A particle in a floor plan of seven rectangles

· A B
C D E
F G ·

The columns are 3, 1 and 1 wide, and the rows, from the top, 3, 1 and 1 high. Bound the lowest eigenvalue λ of the continuum −∇² in the lettered region, with ψ = 0 on its walls. How much does λ rise when one rectangle is removed?

Bounds, including those on each rise, are rounded outwards (lower ones down, upper ones up). Gaps and rises come from the printed bounds.

Enlarging the region lowers λ, so the enclosing 5×5 box gives λ ≥ π²(1/25 + 1/25) ≥ 0.7895. Rounding it into a disc of the same area 15 also lowers it (Faber–Krahn), so λ ≥ 2.4048²π/15 ≥ 1.211. Along a wall-to-wall chord of length ℓ, the kinetic energy is at least π²/ℓ² per unit probability. Summed over the axis-parallel chords through a point, 1/ℓ² is 1/25 + 1/25 = 2/25 in D; 1/25 + 1/16 = 41/400 in E and G; 1/25 + 1/4 = 29/100 in A and C; 1/16 + 1/4 = 5/16 in B and F. So λ ≥ 2π²/25 ≥ 0.7895.

The inscribed 2×4 rectangle ABDE gives λ ≤ 5π²/16 ≤ 3.085. A better trial state mixes the normalized ground states of two rectangles, each extended by zero: u₁ on ABDE (2×4, level 3.085) and u₂ on CDFG (4×2, level 3.085). Where they overlap, (∫uᵢuⱼ, ∫∇uᵢ·∇uⱼ) is (0.0154, −0.119) for u₁u₂. These are rounded to the safe side, and ψ = u₁ + u₂ has ∫ψ² ≥ 2.0308 and ∫|∇ψ|² ≤ 5.932, so λ ≤ 2.922.

Hersch's method gives each shared edge its own number p, and adds p∫ψ² over that edge to the energy on one side and −p∫ψ² on the other, which changes nothing in total. Each rectangle then separates into intervals with these Robin coefficients at their ends (∞ at walls), and λ is at least the lowest rectangle's level. The table gives each interval's two coefficients and its ground state, with rounded constants and coordinates measured within the rectangle, and adds up the exact levels, each rounded down.

rectangle | x ends: ground state | y ends: ground state | level ≥
A | (∞, 0.1): sin(1.63x) | (−0.5, ∞): sinh(0.429(3−y)) | 2.663 − 0.185 = 2.478
B | (−0.1, ∞): sin(1.50(1−x)) | (0, ∞): cos(πy/6) | 2.263 + 0.274 = 2.537
C | (∞, −0.5): sinh(0.429x) | (0.1, ∞): sin(1.63(1−y)) | −0.185 + 2.663 = 2.478
D | (0.5, 1): cos(1.14x − 0.41) | (1, 0.5): cos(1.14y − 0.72) | 1.291 + 1.291 = 2.582
E | (−1, ∞): (1−x) | (∞, 0): sin(πy/2) | 2.467
F | (∞, 0): sin(πx/6) | (∞, −0.1): sin(1.50y) | 0.274 + 2.263 = 2.537
G | (0, ∞): cos(πx/2) | (∞, −1): y | 2.467

Hence λ ≥ 2.467, set by E and G. Subdividing tightens this. Each row below uses the optimal p on its grid for the lower bound, and Rayleigh–Ritz with piecewise biquadratic functions for the upper one. Graded parts grow as 1:3:5:… from both ends.

parts per side | numbers p | functions | lower | upper | gap/upper | time
1 | 8 | 17 | 2.520 | 2.809 | 10% | 7 ms
2 equal | 44 | 89 | 2.635 | 2.780 | 5.2% | 10 ms
4 equal | 200 | 401 | 2.705 | 2.770 | 2.3% | 30 ms
8 equal | 848 | 1697 | 2.739 | 2.766 | 0.98% | 90 ms
8 graded | 848 | 1697 | 2.749 | 2.764 | 0.54% | 90 ms
16 graded | 3488 | 6977 | 2.7593 | 2.7633 | 0.14% | 0.4 s

The certificate's 2.467 closes 81% of the gap between Faber–Krahn's 1.211 and the upper bound 2.7633.

Removing a rectangle can only raise λ. The same method encloses the new level, here for four of the rectangles, beside the (uncertified) probability that it held before. Rises are measured from [2.7593, 2.7633].

removed | probability | lower | upper | rise
A | 20% | 3.054 | 3.056 | 10% to 11%
B | 18% | 2.993 | 2.996 | 8.3% to 8.6%
D, which cuts off ABE | 17% | 3.495 | 3.499 | 26% to 27%
E | 4.6% | 3.039 | 3.042 | 9.9% to 11%